Slowest relaxation of a stirred mixture of 4 species

N particles react by
2A ⇌ 2C, k = 4 forward, 1 back
A + C ⇌ 2D, k = 2 forward, 4 back
A + D ⇌ 2C, k = 4 forward, 1 back
2B ⇌ C + D, k = 2 forward, 1 back
B + C ⇌ B + D, k = 1 forward, 2 back
at rates k·nn′/N, or k·n(n − 1)/N for like reactants. Bound the master equation's least nonzero decay rate Δ, over all compositions, as N → ∞.

All bounds are rounded outwards (lower ones down, upper ones up). The percentage width comes from the printed bounds.

Write dp/dt = −Hp/N. Detailed balance holds at A:B:C:D = 1:1:2:1, so H is similar to a sum of positive terms hᵢⱼ, one for each pair of particles. Two particles: H = [[8,0,−2], [0,4,−2], [−8,−4,4]] on AA,AD,CC; H = [[2,−8], [−2,8]] on AC,DD; H = [[4,−1], [−4,1]] on BB,CD; H = [[1,−2], [−1,2]] on BC,BD; and H = 0 on any other pair. So a pair term has norm at most 10.829.

Upper bounds. The fractions obey a′ = −8a² − 2ac − 4ad + 3c² + 4d², b′ = −4b² + 2cd, c′ = 8a² − 2ac + 8ad + 2b² − bc + 2bd − 4c² − cd + 4d², d′ = 4ac − 4ad + 2b² + bc − 2bd + c² − cd − 8d². Near an equilibrium, linear observables are eigenfunctions up to an error of order 1/√N, so each nonzero eigenvalue x of the linearized dynamics is at least Δ. Its matrix is minus the Jacobian. For example, by composition A:B:C:D,
1:1:2:1 has [[24,0,−10,−4], [0,8,−2,−4], [−20,−4,20,−16], [−4,−4,−8,24]]/5, x(25x³ − 380x² + 1712x − 2048) = 0, so Δ ≤ 1.892.

Lower bounds. H² sums products of pair terms that coincide (≥ 0), share one particle (T) or are disjoint (R ≥ 0). If T + tR ≥ κH for n particles and some fixed t, averaging over the n-subsets of N particles gives T + tR(n − 3)/(N − 3) ≥ κH(N − 2)/(n − 2). For large N the left side is at most H², so Δ ≥ κ/(n − 2). For n = 3, κ is the least generalized eigenvalue away from the zero mode. On the classes of connected states on which H acts:
the 13 states connected to AAA: κ = −7.227
AAB,ABC,ABD,BBB,BCC,BCD,BDD: H = [[8,0,0,0,−2,0,0], [0,3,−2,0,0,0,−8], [0,−1,6,0,−2,0,0], [0,0,0,12,0,−1,0], [−8,0,−4,0,6,−2,0], [0,0,0,−12,−2,4,−4], [0,−2,0,0,0,−1,12]], T = [[0,0,0,0,−4,4,0], [0,4,−12,0,4,8,−40], [0,−6,16,0,−8,4,8], [0,0,0,96,2,−11,4], [−16,4,−16,24,18,−14,8], [16,8,8,−132,−14,22,−52], [0,−10,4,12,2,−13,72]], 7κ⁶ − 108κ⁵ + 323κ⁴ + 1386κ³ − 5480κ² − 2426κ + 10360 = 0, κ = −3.330
That proves nothing.

Lower bounds on Δ as n grows. Knabe's version uses only the n-particle gap ε and the pair term's norm, and the other columns are κ/(n − 2):
n | largest matrix | gap ε of H ≥ | Knabe (ε − 10.829)/(n − 2) | t = 0 | t = 1 | t = 100 | seconds
3 | 13 | 0.4372 | none | fails (≈ −7.2) | fails (≈ −7.2) | fails (≈ −7.2) | 0.02
4 | 22 | 2.286 | none | fails (≈ −4.1) | fails (≈ −2.4) | 0.491 | 0.03
5 | 34 | 5.289 | none | fails (≈ −2.0) | fails (≈ −0.50) | 1.19 | 0.03
7 | 70 | 8.129 | none | fails (≈ −0.59) | 0.541 | 1.60 | 0.05
10 | 161 | 12.72 | 0.236 | 0.178 | 0.921 | 1.817 | 0.2
15 | 444 | 22.57 | 0.903 | 0.300 | 1.32 | 1.880 | 2

So 1.880 ≤ Δ ≤ 1.892, a width of 0.63% of the upper bound. A worst state (uncertified) at n = 15, t = 100 has mean composition 20:23:38:19%, against 20:20:40:20% for the best equilibrium above.